Quantum bond vibrations in a C₁₂H₁₀ skeleton with one four-membered ring and one six-membered ring

In a Su–Schrieffer–Heeger model without Coulomb terms, 12 π electrons in all, each of spin ½, move on 12 carbon atoms, bonded along 1–2–3–4–5–6–7–8–9–10–11–12–5, 7–10. The one-electron matrix h has −t on each of the 13 bonds, and each t is the coordinate of its own untruncated oscillator, with the potential (t − 1)²/κ and the quantum ω. In units of an unstrained bond's hopping, κ = 0.6 and ω = 0.05. Enclose the ground energy E, counted from the free oscillators' zero-point energy.

Bounds are rounded outwards (lower ones down, upper ones up), and both terms of a bond's energy are rounded so as to lower it. The tables' gaps come from the printed numbers.

At t = 1, det(x + h) = x¹² − 13x¹⁰ + 59x⁸ − 115x⁶ + 94x⁴ − 25x² + 1. The occupied Hückel levels are −2.393, −1.865, −1.442, −1.128, −0.627, −0.220, which before rounding give −15.351. A Lewis structure that doubles 1–2, 3–4, 5–12, 6–7, 8–9, 10–11, at t = 1.6, gives E ≤ −6·2.6 = −15.6.

At any geometry the electrons' energy is at least −tr|X|, with X = h − μ, and tr|X| ≤ tr(A + XA⁻¹X)/2 for every matrix A > 0. That is quadratic in the t's, so H lies above a set of softened harmonic oscillators. For μ = 0 and a diagonal A, each atom adds −A/2. A bond gains −ct², with c the mean of 1/A on its two atoms, and its ground energy is −c/(1 − κc) + (ω/2)(√(1 − κc) − 1).
A = 2.1, as in McClelland's bound, gives E ≥ −12·1.05 − 13(0.6667 + 0.0039) = −21.3178. Better, take A = 1.5 on the one atom with one bond, 2 on the eight atoms with two bonds and 2.4 on the three atoms with three bonds:
one bond of type 1–2: c = 7/12, 1 − κc = 13/20, energy −0.8975 − 0.0049
four bonds of type 2–2: c = 1/2, 1 − κc = 7/10, energy −0.7143 − 0.0041
seven bonds of type 2–3: c = 11/24, 1 − κc = 29/40, energy −0.6322 − 0.0038
one bond of type 3–3: c = 5/12, 1 − κc = 3/4, energy −0.5556 − 0.0034
So E ≥ −(1·1.5 + 8·2 + 3·2.4)/2 − 1·0.9024 − 4·0.7184 − 7·0.636 − 1·0.559 = −21.137.

From above, relaxing the bonds to t = 1 + κp, with p the bond order, moves the levels to −3.17, −2.50, −1.99, −1.54, −1.04, −0.56, at an elastic cost of 3.165. From the unrounded levels, that determinant gives E ≤ −18.455, and mixing in states with one phonon and one electron–hole pair gives E ≤ −18.473 (30 ms). The unrounded levels' HOMO–LUMO gap goes from 0.439 to 1.127. The tables give upper minus lower bound relative to the upper bound's gain over Hückel, here 3.122. The choice A = |X|, with μ at the Fermi level, makes the inequality exact at one geometry. At the relaxed one its diagonal is 1.41, 1.91, 1.78, 1.77, 2.12, 1.78, 2.00, 1.64, 1.66, 1.96, 1.84, 1.75. The first two rows are worked above, and each later bound is a separate certificate with a full matrix A.
A | E ≥ | gap
a number | −21.3178 | 91%
by number of bonds | −21.137 | 85%
|X| with every t ≈ 1.35 | no bound: the oscillators are unstable | undefined
|X| at the relaxed geometry | −18.544 | 2.3%
optimized (9 ms) | −18.543 | 2.2%

At the relaxed geometry the comparison potential touches the true one and is convex, so for classical nuclei that geometry is the global minimum (to 10⁻⁶ in energy). The optimized A leaves frequencies of 0.47, 0.65, 0.66, 0.68, 0.70, 0.70, 0.73, 0.75, 0.79, 0.82, 0.83, 0.85, 0.88 times ω. Against the determinant it loses 0.088, 0.67% of that in the potential's minimum and 99.33% in zero-point energy, while the phonon admixture gains 0.018. Uncertified:
bonds | Hückel p | relaxed t | mean t in the lower bound
1–2 | 0.87 | 1.55 | 1.54
2–3 | 0.49 | 1.24 | 1.24
3–4 | 0.78 | 1.51 | 1.50
4–5 | 0.47 | 1.24 | 1.24
5–6 | 0.49 | 1.31 | 1.31
5–12 | 0.65 | 1.41 | 1.40
6–7 | 0.75 | 1.46 | 1.45
7–8 | 0.23 | 1.10 | 1.11
7–10 | 0.52 | 1.33 | 1.32
8–9 | 0.88 | 1.56 | 1.55
9–10 | 0.25 | 1.11 | 1.12
10–11 | 0.71 | 1.44 | 1.43
11–12 | 0.60 | 1.35 | 1.36

one change | range of relaxed t | E ≥, relaxed A | E ≥, optimized A | E ≤ | gap
ω = 0.03 | as above | −18.509 | −18.509 | −18.466 | 1.4%
ω = 0.3 | as above | −18.983 | −18.963 | −18.554 | 13%
ω = 0.5 | as above | −19.335 | −19.282 | −18.607 | 21%
ω = 1 | as above | −20.214 | −20.024 | −18.716 | 39%
κ = 0.1 | 1.02 to 1.09 | −15.880 | −15.880 | −15.862 | 3.5%
κ = 0.2 | 1.04 to 1.18 | −16.409 | −16.409 | −16.378 | 3.0%
κ = 0.3 | 1.06 to 1.27 | −16.940 | −16.940 | −16.897 | 2.8%
κ = 1.2 | 1.15 to 2.15 | −21.797 | −21.796 | −21.690 | 1.7%
κ = 1.5 | 1.18 to 2.45 | −23.443 | −23.442 | −23.321 | 1.5%